Casimir bounds for a Heisenberg magnet in a field on the infinite square lattice of coupled plaquettes

Site i has spin sᵢ and spin vector Sᵢ (ħ = 1), for which its name also stands. Letters name the sites of a cell, subscripts give the cell's coordinates, and H is the sum of h over all translations. Enclose the ground-state energy per cell, e₀, for
  (a) h = 2a₀₀·b₀₀ + 2c₀₀·d₀₀ + 2a₀₀·c₀₀ + 2b₀₀·d₀₀ + a₁₀·b₀₀ + c₁₀·d₀₀ + a₀₁·c₀₀ + b₀₁·d₀₀ − 7(a₀₀ᶻ + b₀₀ᶻ + c₀₀ᶻ + d₀₀ᶻ), with all spins 1
  (b) h = a₀₀·b₀₀ + c₀₀·d₀₀ + a₀₀·c₀₀ + b₀₀·d₀₀ + a₁₀·b₀₀ + c₁₀·d₀₀ + a₀₁·c₀₀ + b₀₁·d₀₀ − 6(a₀₀ᶻ + b₀₀ᶻ + c₀₀ᶻ + d₀₀ᶻ), with all spins 5/2

Bounds are rounded outwards (lower ones down, upper ones up). Percentages come from the rounded numbers as printed.

(a) Giving each term its own lowest eigenvalue, e₀ ≥ −52. Larger blocks can do better, and the addition of angular momenta solves some of them. Translates of a term count as the same term.

Two groups of sites whose spins add up to p and q have, at total spin S, a scalar product of at least [S(S+1) − p(p+1) − q(q+1)]/2. When a block's field μ equals one of its allowed values of S, S(S+1)/2 − μS is least there. Allowing single bonds to take shares of the field, write h as the sum of the left sides in
  a₀₁·c₀₀ − (c₀₀ + a₀₁)ᶻ ≥ (2 − 2·2)/2 − 1 = −2
  a₁₀·b₀₀ − (b₀₀ + a₁₀)ᶻ ≥ −2
  2[a₀₀·b₀₀ − (a₀₀ + b₀₀)ᶻ] ≥ 2[(2 − 2·2)/2 − 1] = −4
  a₀₀·c₀₀ − (a₀₀ + c₀₀)ᶻ ≥ −2
  a₀₀·c₀₀ − 2(a₀₀ + c₀₀)ᶻ ≥ (6 − 2·2)/2 − 4 = −3
  b₀₁·d₀₀ − (d₀₀ + b₀₁)ᶻ ≥ −2
  b₀₀·d₀₀ − (b₀₀ + d₀₀)ᶻ ≥ −2
  b₀₀·d₀₀ − 2(b₀₀ + d₀₀)ᶻ ≥ −3
  c₁₀·d₀₀ − (d₀₀ + c₁₀)ᶻ ≥ −2
  2[c₀₀·d₀₀ − (c₀₀ + d₀₀)ᶻ] ≥ −4
The shared terms add up: −1 − 1 − 2 − 1 − 1·2 = −7 for a₀₀ᶻ; −1 − 1 − 1·2 − 1 − 2 = −7 for c₀₀ᶻ, d₀₀ᶻ; −1 − 2 − 1 − 1 − 1·2 = −7 for b₀₀ᶻ; 1 + 1 = 2 for a₀₀·c₀₀, b₀₀·d₀₀. So e₀ ≥ −26. Allowing stars (a site with some of its neighbours) gains nothing.

Allowing bipartite blocks (two groups with every bond between them), write h as the sum of the left sides in
  (a₀₀ + d₀₀)·(b₀₀ + c₀₀) − 3(a₀₀ + b₀₀ + c₀₀ + d₀₀)ᶻ ≥ (12 − 2·6)/2 − 9 = −9
  (b₀₀ + c₁₀)·(d₀₀ + a₁₀) − 2(b₀₀ + d₀₀ + a₁₀ + c₁₀)ᶻ ≥ (6 − 2·6)/2 − 4 = −7
  (c₀₀ + b₀₁)·(d₀₀ + a₀₁) − 2(c₀₀ + d₀₀ + a₀₁ + b₀₁)ᶻ ≥ −7
Here 1 + 1 = 2 for a₀₀·b₀₀, a₀₀·c₀₀, b₀₀·d₀₀, c₀₀·d₀₀; −1·3 − 1·2 − 1·2 = −7 for a₀₀ᶻ, d₀₀ᶻ, b₀₀ᶻ, c₀₀ᶻ. So e₀ ≥ −23.

For an upper bound, take coherent spins in a plane that contains the field, with sites a to d at 300°, 60°, 60°, 300° from the field in every cell. Each bond gives its coupling times sᵢsⱼ times a cosine, and each site its field term with sᵢ times a cosine. Leaving out any zeros, ⟨h⟩ = 2·(−1/2) + 2·(−1/2) + 2·(−1/2) + 2·(−1/2) − 1/2 − 1/2 − 1/2 − 1/2 − 7·(1/2) − 7·(1/2) − 7·(1/2) − 7·(1/2) = −20.

Hence −23 ≤ e₀ ≤ −20, a gap of 15% of the trial energy's depth below the spectrum's mean (at 0).

(b) Term by term, e₀ ≥ −130.

Allowing single bonds to take shares of the field, write h as the sum of the left sides in
  a₀₁·c₀₀ − (c₀₀ + a₀₁)ᶻ ≥ (2 − 2·(35/4))/2 − 1 = −35/4
  a₁₀·b₀₀ − 2(b₀₀ + a₁₀)ᶻ ≥ (6 − 2·(35/4))/2 − 4 = −39/4
  a₀₀·b₀₀ − (a₀₀ + b₀₀)ᶻ ≥ −35/4
  a₀₀·c₀₀ − 2(a₀₀ + c₀₀)ᶻ ≥ −39/4
  b₀₁·d₀₀ − 2(d₀₀ + b₀₁)ᶻ ≥ −39/4
  b₀₀·d₀₀ − (b₀₀ + d₀₀)ᶻ ≥ −35/4
  c₁₀·d₀₀ − (d₀₀ + c₁₀)ᶻ ≥ −35/4
  c₀₀·d₀₀ − 2(c₀₀ + d₀₀)ᶻ ≥ −39/4
Here −1 − 1·2 − 1 − 1·2 = −6 for a₀₀ᶻ, c₀₀ᶻ; −1·2 − 1 − 1·2 − 1 = −6 for b₀₀ᶻ; −1·2 − 1 − 1 − 1·2 = −6 for d₀₀ᶻ. So e₀ ≥ −74.

If the spins of two groups of sites add up to p ≥ q, the scalar product of their spin vectors is at least −q(p + 1). Allowing stars, write h as the sum of the left sides in
  (3/4)[a₀₁·c₀₀ − 2(c₀₀ + a₀₁)ᶻ] ≥ (3/4)[(6 − 2·(35/4))/2 − 4] = −117/16
  (3/4)[a₁₀·b₀₀ − 2(b₀₀ + a₁₀)ᶻ] ≥ −117/16
  (3/4)[a₀₀·b₀₀ − 2(a₀₀ + b₀₀)ᶻ] ≥ −117/16
  (3/4)[a₀₀·c₀₀ − 2(a₀₀ + c₀₀)ᶻ] ≥ −117/16
  (3/4)[b₀₁·d₀₀ − 2(d₀₀ + b₀₁)ᶻ] ≥ −117/16
  (3/4)[b₀₀·d₀₀ − 2(b₀₀ + d₀₀)ᶻ] ≥ −117/16
  (3/4)[c₁₀·d₀₀ − 2(d₀₀ + c₁₀)ᶻ] ≥ −117/16
  (3/4)[c₀₀·d₀₀ − 2(c₀₀ + d₀₀)ᶻ] ≥ −117/16
  (1/4)a₁₁·(c₁₀ + b₀₁ + b₁₁ + c₁₁) ≥ −(1/4)·(5/2)·11 = −55/8
  (1/4)d₀₀·(b₀₀ + c₀₀ + c₁₀ + b₀₁) ≥ −55/8
Here 3/4 + 1/4 = 1 for a₀₁·c₀₀, a₁₀·b₀₀, a₀₀·b₀₀, a₀₀·c₀₀, b₀₁·d₀₀, b₀₀·d₀₀, c₁₀·d₀₀, c₀₀·d₀₀; −(3/4)·2 − (3/4)·2 − (3/4)·2 − (3/4)·2 = −6 for a₀₀ᶻ, c₀₀ᶻ, b₀₀ᶻ, d₀₀ᶻ. So e₀ ≥ −289/4 = −72.25.

Allowing bipartite blocks, write h as the sum of the left sides in
  (b₀₀ + c₁₀)·(d₀₀ + a₁₀) − 3(b₀₀ + d₀₀ + a₁₀ + c₁₀)ᶻ ≥ (12 − 2·30)/2 − 9 = −33
  (c₀₀ + b₀₁)·(d₀₀ + a₀₁) − 3(c₀₀ + d₀₀ + a₀₁ + b₀₁)ᶻ ≥ −33
Here −1·3 − 1·3 = −6 for b₀₀ᶻ, c₀₀ᶻ, d₀₀ᶻ, a₀₀ᶻ. So e₀ ≥ −66.

For an upper bound, take coherent spins in a plane that contains the field, with sites a to d at 270°, 60°, 60°, 270° from the field in every cell. Then ⟨h⟩ = (25/4)·(−√3/2) + (25/4)·(−√3/2) + (25/4)·(−√3/2) + (25/4)·(−√3/2) + (25/4)·(−√3/2) + (25/4)·(−√3/2) + (25/4)·(−√3/2) + (25/4)·(−√3/2) − 15·(1/2) − 15·(1/2) = −15 − 25√3 ≤ −58.3012.

Hence −66 ≤ e₀ ≤ −58.3012, a gap of 13% of the trial energy's depth below the spectrum's mean (at 0).